Rotational levels of ⁶⁴Zn¹⁹F up to J = 80

For the ²Σ⁺ state of ⁶⁴Zn¹⁹F, with electron spin ignored, let ρ = r/(1.779 Å) > 0 be the scaled bond length and z = 1 − 1/ρ. At rotational quantum number J, in cm⁻¹,

H_J = 0.3637(−d²/dρ² + J(J + 1)/ρ²) + V, V = 263200z² − 317000z³ + 8000z⁴ − 1011000z⁵ + 6800000z⁶.

The constant B = 0.3637 belongs to the reduced mass 14.646 u. V was fitted to CCSD(T)/def2-TZVPP energies from 1.59 to 2.18 Å (rms error 3 cm⁻¹ about its unrounded minimum) and made to keep a single well outside that range; the rounded numbers define H_J.

Bound the lowest eigenvalue E(J) for J ≤ 80, and the rotational constant B₀ = 0.3637⟨1/ρ²⟩ of the J = 0 state. All claims are about this model, not about experiment.

Bounds, including the coefficients of linear ones, the range of B₀'s percentage change and any figure marked "at least", are rounded outwards (lower ones down, upper ones up). Gaps and percentages come from the printed numbers.

By Sturm's theorem V ≥ 194870(z − 0.00031)² − 0.08 for all z < 1. The right side is Kratzer's potential, 194870/ρ² − 389619.2/ρ + 194749.1. Its 1/ρ² term joins the centrifugal one, leaving a Coulomb problem at any J. With g = 194870/0.3637 = 535798.735 and n = ½ + √(g + (J + ½)²),

E(J) ≥ 194870·0.99969²·(1 − g/n²) − 0.08.

At J = 0, n = 732.482913 and E ≥ 265.7; at J = 80, n = 736.895943 and E ≥ 2588.2. The curve 194000z², also under V and with its own g = 533406.654, gives a lower bound β on the next level when n is raised by 1.

Trial functions ρ^p exp(−bρ) have rational moments. For J = 0 take p = 851.9 and b = 850, so that (1703.8 − k)⟨zᵏ⁺¹⟩ = (3.8 − 2k)⟨zᵏ⟩ + k⟨zᵏ⁻¹⟩ and ⟨z⟩ = 0.00223, ⟨z²⟩ = 0.000589626, ⟨z³⟩ = 2.55×10⁻⁶, ⟨z⁴⟩ = 1.04×10⁻⁶, ⟨z⁵⟩ = 3.44×10⁻⁹ and ⟨z⁶⟩ = 3.04×10⁻⁹. The kinetic energy is 0.3637·850²/1702.8 = 154.318 and ⟨V⟩ = 155.189 − 0.809 + 0.008 − 0.003 + 0.021. The sum ε, rounded up below, is an upper bound, and with the variance σ² Temple's lower bound is ε − σ²/(β − ε).

J | Kratzer's bound | p | b | ε | σ² | β | Temple's bound
0 | 265.7 | 851.9 | 850 | 308.73 | 127 | 794.5 | 308.46
20 | 418.0 | 849.4 | 847 | 460.80 | 128 | 946.2 | 460.52
40 | 858.8 | 847.8 | 844 | 901.52 | 127 | 1385.5 | 901.24
60 | 1584.3 | 844.2 | 838 | 1627.93 | 126 | 2108.4 | 1627.66
80 | 2588.2 | 839.5 | 830 | 2635.15 | 125 | 3108.7 | 2634.88

At J = 80 the gap between the bounds, relative to the rotational energy 2326, is 2.0% with Kratzer's curve (200 ms) and 0.012% with Temple's (60 ms, given β). Mixing in the powers ρ^(p−2) to ρ^(p+2) gives [2635.07872, 2635.07888], or 6.9×10⁻⁶% (3 ms, given β, p and b), and with ρ^(p−4) to ρ^(p+4) the gap is 4.3×10⁻⁸% (6 ms). Those nine functions give 308.655324 ≤ E(0) ≤ 308.655325, 460.724014 ≤ E(20) ≤ 460.724015, 901.441168 ≤ E(40) ≤ 901.441169, 1627.857962 ≤ E(60) ≤ 1627.857964 and 2635.078856 ≤ E(80) ≤ 2635.078857.

H_J is linear in λ = J(J + 1), so E is a minimum of linear functions and concave in λ. It lies above the chord from λ = 0 to 6480, and below the line given by the J = 0 trial function, whose ⟨1/ρ²⟩ is 1700²/(1703.8·1702.8). For all 81 values of J at once,

308.655 + 0.359015λ ≤ E(J) ≤ 308.73 + 0.362293λ.

At J = 40 (λ = 1640) this reads 897.4396 ≤ E ≤ 902.89052. The chord loses 4.0 there, against 43 for Kratzer's curve.

B₀ is the slope at λ = 0, so it lies between the slopes of the chords on either side. The operator is just as well defined for the unphysical λ = ±¼. Thirteen functions give E ≥ 308.564754315 at λ = −¼, E ≤ 308.655324201 at 0 and E ≥ 308.745894022 at ¼, so 0.36227928 ≤ B₀ ≤ 0.36227955. Zero-point motion thus changes the rotational constant of ⁶⁴Zn¹⁹F by −0.3907% to −0.3905%. Dunham's first-order estimate, with ω = 2√(0.3637·263200) and a₁ = −317000/263200 − 2, is B + 3B²(1 + a₁)/ω = 0.36228631, too high by at least 6.7×10⁻⁶.

Concavity also makes the rigid rotor E(0) + B₀λ an upper bound. Its certified excess, beside the usual centrifugal estimate (0.3637²/263200)λ², is:

J | excess | estimate
20 | [0.08860, 0.08873] | 0.088654
40 | [1.35217, 1.35262] | 1.351725
60 | [6.73952, 6.74052] | 6.73229
80 | [21.1462, 21.1480] | 21.1033

At J = 80 the estimate is too low by at least 0.042.

Gaps and ratios use the printed bounds unless stated. Intermediate decimals and uncertified values are each rounded from full precision.